Pairing of 18 active spin-½ atoms in shells of a 2:1 oblate trap: quasi-spin bounds

Above two frozen levels, the model keeps four levels at ε = 0, 1, 2, 3 (in model units), with room for Ω = 4, 6, 9, 12 time-reversed pairs. All 18 spin-½ atoms are paired (seniority 0). With p_j pairs in level j, and S₊ = Σ S_j₊ creating a pair in any state,
H = 2 p₂ + 4 p₃ + 6 p₄ − G S₊S₋, G = 0.05.
Bound the lowest energy E in this sector.

Bounds are rounded outwards (lower ones down, upper ones up), and the terms that go into them to the safe side. Gaps come from the printed numbers, unless stated otherwise.

The levels are quasi-spins 2, 3, 9/2, 6, with S_j₊S_j₋ = p_j(Ω_j − p_j + 1). The Fermi sea p = (4, 5, 0, 0) gives E ≤ 10 − 0.05·(4·1 + 5·2) = 9.3. The total quasi-spin is ≤ 31/2, so its Casimir gives S₊S₋ ≤ 9·23 = 207 and E ≥ 10 − 0.05·207 = −0.35. The state φ that attains 207 fills each level to 9/31, and has energy (9/31)·120 − 10.35 ≤ 24.489.

Two-level pieces. Write H as a sum of three pieces, each with one step of the spectrum and a share of G, so that E is at least the sum of their minima. With q pairs above level k, a piece is tridiagonal in q, for two quasi-spins that Perron–Frobenius makes maximal.
k | piece | quasi-spins | q | lowest ≥
1 | 2 q − 0.0005 S₊S₋ | 2, 27/2 | 5 to 9 | 9.9404
2 | 2 q − 0.046 S₊S₋ | 5, 21/2 | 0 to 9 | −1.9715
3 | 2 q − 0.0035 S₊S₋ | 19/2, 6 | 0 to 9 | −0.3539
Piece 1 has diagonal (9.9405, 11.931, 13.9235, 15.918, 17.9145) and off-diagonal −0.0005·(√528, √882, √960, √684). Shifted by −9.9404, its pivots are 0.000100, 0.671, 3.98, 5.98, 8.0 > 0.
Summing all three, E ≥ 7.615.

Cauchy–Schwarz. With weights w = 0.21, 0.37, 0.26, 0.16 of sum 1, S₊S₋ ≤ Σ S_j₊S_j₋/w_j, so H ≥ Σ f_j(p_j) with convex f_j:
f₁ = −(0.05/0.21) p(5 − p), increments −0.952, −0.476, 0, 0.476
f₂ = 2 p − (0.05/0.37) p(7 − p), increments 1.189, 1.459, 1.730, 2.000, 2.270, 2.541
f₃ = 4 p − (0.05/0.26) p(10 − p), increments 2.269, 2.654, 3.038, 3.423, …, 5.346
f₄ = 6 p − (0.05/0.16) p(13 − p), increments 2.250, 2.875, 3.500, 4.125, …, 9.125
The 9 smallest increments end at 2.250 (next: 2.269) and give p = (4, 4, 0, 1), so E ≥ −0.9524 + 6.3783 + 0 + 2.25 ≥ 7.675.

Barta. No off-diagonal element of H is positive, so E is at least the least local energy Hψ/ψ of any ψ > 0. With the amplitude Π x_j^p_j on each placement of the 9 pairs, Hψ/ψ = Σ 2ε_j p_j − G[9 + (Σ p_j/x_j)(Σ (Ω_j − p_j) x_j)]. For x = 1, 0.7354, 0.1555, 0.09934, the five lowest of the 175 fillings p and the highest are
(0, 0, 0, 9): 54 − 0.05·(9 + 90.598·10.10992) ≥ 7.753
(4, 5, 0, 0): 10 − 0.05·(9 + 10.7991·3.32698) ≥ 7.753
(0, 0, 9, 0): 36 − 0.05·(9 + 57.8779·9.60448) ≥ 7.755
(0, 0, 1, 8): 52 − 0.05·(9 + 86.9624·10.05376) ≥ 7.835
(0, 0, 8, 1): 38 − 0.05·(9 + 61.5134·9.66064) ≥ 7.837
(0, 6, 0, 3): 30 − 0.05·(9 + 38.3582·6.29356) ≥ 17.479
So E ≥ 7.753.

Pair vibrations (RPA). Close the lowest two levels, with ten pairs and energy 12. Let b = S_j₋/√Ω_j above and S_j₊/√Ω_j below. Then b†b is at most the number of excitations and [b, b†] ≤ 1, so Bogoliubov's sum of squares for true bosons, if stable, still bounds H from below. Give the bosons the coupling 0.049, and bound the other 0.001 of G by the Casimir. The modes solve
4/z + 6/(z − 2) + 9/(4 − z) + 12/(6 − z) = 1/0.049.
At z = 2.7366 the left side is at most 1.46167 + 8.14554 + 7.12364 + 3.67715 < 1/0.049, so this chemical potential is stable, and the roots below that are ≤ 0.2072 and 2.7366. Their shifts from the closed levels give the zero-point energy, and the missing pair counts at the chemical potential, so E ≥ 12 − 2.7366 − (0.2072 − 0) − (2.7366 − 2) − 0.001·207 ≥ 8.112.

The projected BCS state (S₁₊ + 0.25 S₂₊ + 0.027 S₃₊ + 0.013 S₄₊)⁹|0⟩/9! has a squared norm of about 8.33×10⁻⁶, the t⁹ coefficient of (1 + t)⁴ (1 + 0.0625 t)⁶ (1 + 0.000729 t)⁹ (1 + 0.000169 t)¹². It has ⟨p⟩ ≈ 3.94, 4.75, 0.236, 0.0740 and, from unrounded values, Σ 2ε_j⟨p_j⟩ ≤ 10.88318 and ⟨S₊S₋⟩ ≥ 40.72264, so E ≤ 10.88318 − 0.05·40.72264 ≤ 8.8471. Barta's least and greatest local energies Hψ/ψ for a converged ψ > 0 (175 components, 20 ms) give 8.8188 ≤ E ≤ 8.8189, with ⟨p⟩ ≈ 3.94, 4.75, 0.230, 0.0769. That upper bound is a gain of 0.4811 on the sea, of which this projected state misses 5.9%.

The column G = 0.05 gives the gap from each lower bound above to 8.8189, as a share of that gain. The other two use their own gains, and retuned, unrounded bounds.
method | G = 0.0125 | G = 0.05 | G = 0.2 | time
Casimir | 13084% | 1906% | 107% | <1 ms
two-level pieces | 369% | 250% | 13% | 60 ms
Cauchy–Schwarz | 956% | 238% | 29% | 40 ms
Barta | 518% | 222% | 8.7% | 40 ms
bosons | 154% | 147% | 62% | 60 ms